Stability against breakup of charges (+4, −1, −1, −1) of masses (10, 2, 1, 1) in a plane

Four point charges move in a continuous plane, with H = Σ pᵢ²/2mᵢ + Σᵢ<ⱼ qᵢqⱼ/rᵢⱼ and ħ = 1. Particles 1 to 4 have charges +4, −1, −1, −1 and masses 10, 2, 1, 1. E is the bottom of the spectrum, at zero total momentum, with identical particles symmetric in space. Labels such as 12 name groups of particles. Is there a bound state, and by how much?

All bounds are rounded outwards (lower ones down, upper ones up). Percentages come from the printed numbers and, except the first trial function's, are rounded down.

By the HVZ theorem the continuum starts at the lowest breakup into two fragments. A trial energy proves binding only against lower bounds on those. A fragment with no attraction counts as 0, and a pair with attraction −g/r and ν = 1/mᵢ + 1/mⱼ has −2g²/ν. Triples are bounded below by a verified local energy (Barta) or by their pairs. Upper bounds come from Gaussians or from their own breakups. Rounded outwards:
12: g = 4, ν = 0.6, energy [−53.334, −53.333]
13, 14: g = 4, ν = 1.1, energy [−29.091, −29.090]
123, 124: [−72.638, −72.253], at least 35% below its pair 12
134: [−50.230, −50.124], at least 72% below its pair 13

The breakups, up to symmetry, are:
fragments | their charges | energy
123 + 4 | +2, −1 | [−72.638, −72.253]
12 + 34 | +3, −2 | [−53.334, −53.333]
134 + 2 | +2, −1 | [−50.230, −50.124]
13 + 24 | +3, −2 | [−29.091, −29.090]
234 + 1 | −3, +4 | 0
The lowest is 123 + 4. If the lowest breakup has oppositely charged fragments, their 1/r tail binds them. Here every breakup is of that type. So the system is bound whatever a trial function gives.

A first trial function is exp(−Σ aᵢⱼrᵢⱼ²), with a₁₂ = 66, a₁₃ = a₁₄ = 11 and the rest zero. Its kinetic energy is Σaν ≈ (66 × 0.6 + 2 × 11 × 1.1) ≈ 63.8. Each ⟨1/r⟩ is √(2π/Ω), where Ω is the pair's resistance in a network of conductances aᵢⱼ: Ω₁₂ = 0.01515, Ω₁₃ = Ω₁₄ = 0.09091, Ω₂₃ = Ω₂₄ = 0.1061, Ω₃₄ = 0.1818. The potential energy is −4 × 20.36 − 8 × 8.314 + 2 × 7.695 + 5.879 ≈ −126.7. The total, about −62.9, is 13% short of −72.638.

Sums of such Gaussians, symmetrized and with every aᵢⱼ locally optimized as a random search adds terms, under a growing cap on their widths, give in ball arithmetic the upper bounds U. Margins are relative, and rounded down.
Gaussians | U | margin below −72.638 | below −72.253 (no proof) | seconds
1 | −66.2 | −8.87% | −8.38% | 0.02
3 | −79.6 | 9.58% | 10.1% | 0.08
8 | −83.5 | 14.9% | 15.5% | 0.3
20 | −84.409 | 16.2% | 16.8% | 1.1
60 | −84.545 | 16.3% | 17.0% | 3.0
200 | −84.554 | 16.4% | 17.0% | 12

U first passes −72.638 with three Gaussians. The system is bound, by at least 11.9. A separate splitting of H into triples gives E ≥ −85.46, so the binding energy is at most 13.3.

In the last trial state (⟨1/r⟩ is rounded so as to raise the energy, and ⟨r⟩ is uncertified):
pairs | qᵢqⱼ | ⟨1/r⟩ | ⟨r⟩ | ⟨r⟩ of the pair alone
12 | −4 | 25.327 | 0.0809 | 0.0750
13, 14 | −4 | 11.412 | 0.186 | 0.138
23, 24 | +1 | 8.6708 | 0.208 | –
34 | +1 | 6.1597 | 0.279 | –